Building the Kantorovich potential of four dipoles on 11 sites of a kagome lattice

A finite lattice model has four dipoles, at most one per site. Along two unit vectors at 60°, the sites are A (4,0), B (1,1), C (2,1), D (3,1), E (4,1), F (0,2), G (2,2), H (0,3), J (1,3), K (2,3), L (3,3):

        A
   B C D E
  F   G
   H J K L

The dipolar pair energy 200/r³ is rounded to w = 200, 38, 25, 11, 7, 5, 4 at squared distances r² = 1, 3, 4, 7, 9, 12, 13. The mean occupations are ρ = A 0.6, B 0.3, C 0.3, D 0.5, E 0.6, F 0.2, G 0.3, H 0.2, J 0.3, K 0.3, L 0.4. A plan is a mixture of configurations (lists of occupied sites) with these means, and V is the least mean repulsion of any plan. No quantum state with these occupations has less.

The pair energies are
   B   C   D   E   F   G   H   J   K   L
A 11  38 200 200   5  25   4   7  11  11
B    200  25   7 200  38  38  25  11   5
C        200  25  38 200  25  38  25  11
D            200  11 200  11  25  38  25
E                  4  38   5  11  25  38
F                     25 200  38  11   4
G                         38 200 200  38
H                            200  25   7
J                                200  25
K                                    200

Given any potential u on the sites, call a configuration's repulsion minus its sum of u its net energy. If c is the lowest of the 330 net energies, averaging gives V ≥ c + Σ u_i ρ_i. Start from u = 0. The lowest configuration is ABHL, so V ≥ c = 11 + 4 + 11 + 38 + 5 + 7 = 76.

If every lowest configuration has at most k dipoles in a set S, but ρ(S) > k, raising u on S by δ gains δ(ρ(S) − k), until a fuller configuration ties. Each step scans many sets for an S with a large gain. It lists the configurations that are lowest, then one that ties with them soonest and its present net energy. A site written twice counts double, and is raised by 2δ.
1. S = ADE has ρ = 1.7 but gets 1 from ABHL. ADFL has 2 there, at 256, so δ = 180. Now u = (180, 0, 0, 180, 180, 0, 0, 0, 0, 0, 0), c = −104, V ≥ 202.
2. S = CDG has ρ = 1.1 but gets at most 1 from ABHL, ADFL, AEFK. CDHL has 2 there, at 279 − 180 = 99, so δ = 203. Now u = (180, 0, 203, 383, 180, 0, 203, 0, 0, 0, 0), c = −307, V ≥ 222.3.
3. S = ABCEGJKL has ρ = 3.1 but gets 2 from ADFL, CDHL. ACHL has 3 there, at 96 − 180 − 203 = −287, so δ = 20. Now u = (200, 20, 223, 383, 200, 0, 223, 0, 20, 20, 20), c = −347, V ≥ 244.3.
4. S = ABEFHJK has ρ = 2.5 but gets at most 2 from ACHL, ADFL, CDHL. ABDJ has 3 there, at 293 − 200 − 20 − 383 − 20 = −330, so δ = 17. Now u = (217, 37, 223, 383, 217, 17, 223, 17, 37, 37, 20), c = −381, V ≥ 252.8.
5. S = GJKL has ρ = 1.3 but gets 1 from ABDJ, ACHL, ADFL, BDEJ. ABGL has 2 there, at 128 − 217 − 37 − 223 − 20 = −369, so δ = 12. Now u = (217, 37, 223, 383, 217, 17, 235, 17, 49, 49, 32), c = −393, V ≥ 256.4.
6. S = CDEGKL has ρ = 2.4 but gets at most 2 from ABDJ, ABGL, ACHL, ADFL, AFGL, BDEJ. ACGL has 3 there, at 323 − 217 − 223 − 235 − 32 = −384, so δ = 9. Now u = (217, 37, 232, 392, 226, 17, 244, 17, 49, 58, 41), c = −411, V ≥ 260.
7. S = ADEGHK has ρ = 2.5 but gets 2 from ABGL, ACGL, ACHL, ADFL, AFGL, BDEJ. ACEK has 3 there, at 324 − 217 − 232 − 226 − 58 = −409, so δ = 2. Now u = (219, 37, 232, 394, 228, 17, 246, 19, 49, 60, 41), c = −415, V ≥ 261.
8. S = GHJK has ρ = 1.1 but gets at most 1 from ABGL, ACEK, ACGL, ACHL, ADFL, ADHL, AFGL, BDEJ. CEHK has 2 there, at 130 − 232 − 228 − 19 − 60 = −409, so δ = 6. Now u = (219, 37, 232, 394, 228, 17, 252, 25, 55, 66, 41), c = −421, V ≥ 261.6.
9. S = DEGKL has ρ = 2.1 but gets at most 2 from ABGL, ACEK, ACGL, ACHL, ADHL, AFGL, BDEJ, CEHK. BDEK has 3 there, at 306 − 37 − 394 − 228 − 66 = −419, so δ = 2. Now u = (219, 37, 232, 396, 230, 17, 254, 25, 55, 68, 43), c = −425, V ≥ 261.8.
10. S = ADEGGHJJKKL has ρ = 4.1 but gets 4 from ABGL, ACEK, ACGL, ADHL, AFGL, BDEJ, BDEK, CEHK. ADJL has 5 there, at 293 − 219 − 396 − 55 − 43 = −420, so δ = 5. Now u = (224, 37, 232, 401, 235, 17, 264, 30, 65, 78, 48), c = −445, V ≥ 262.3.
11. S = ACDDEEFGGHJKL has ρ = 5.1 but gets at most 5 from ABGL, ACEK, ACGL, ADHL, ADJL, AFGL, BDEJ, BDEK, CEHK. AEFG has 6 there, at 297 − 224 − 235 − 17 − 264 = −443, so δ = 2. Now u = (226, 37, 234, 405, 239, 19, 268, 32, 67, 80, 50), c = −455, V ≥ 262.5.

The lowest configurations can now be mixed into ρ, and such a plan attains the bound:
probability | configuration | repulsion | sum of u
0.2 | BDEJ | 25 + 7 + 25 + 200 + 25 + 11 = 293 | 748
0.1 | ACEK | 38 + 200 + 11 + 25 + 25 + 25 = 324 | 779
0.1 | ACGL | 38 + 25 + 11 + 200 + 11 + 38 = 323 | 778
0.1 | ADHL | 200 + 4 + 11 + 11 + 25 + 7 = 258 | 713
0.1 | ADJL | 200 + 7 + 11 + 25 + 25 + 25 = 293 | 748
0.1 | AEFG | 200 + 5 + 25 + 4 + 38 + 25 = 297 | 752
0.1 | AFGL | 5 + 25 + 11 + 25 + 4 + 38 = 108 | 563
0.1 | BDEK | 25 + 7 + 11 + 200 + 38 + 25 = 306 | 761
0.1 | CEHK | 25 + 25 + 25 + 5 + 25 + 25 = 130 | 585
Hence V = 0.2·293 + 0.1·324 + 0.1·323 + 0.1·258 + 0.1·293 + 0.1·297 + 0.1·108 + 0.1·306 + 0.1·130 = 262.5, which is 242.43 below the mean field, Σ_{i<j} w_ij ρ_i ρ_j = 504.93. Relative to that 242.43, the gap was 77% initially, 7.5% after step 3, 1.0% after step 6, 0.29% after step 9 and 0.082% after step 10.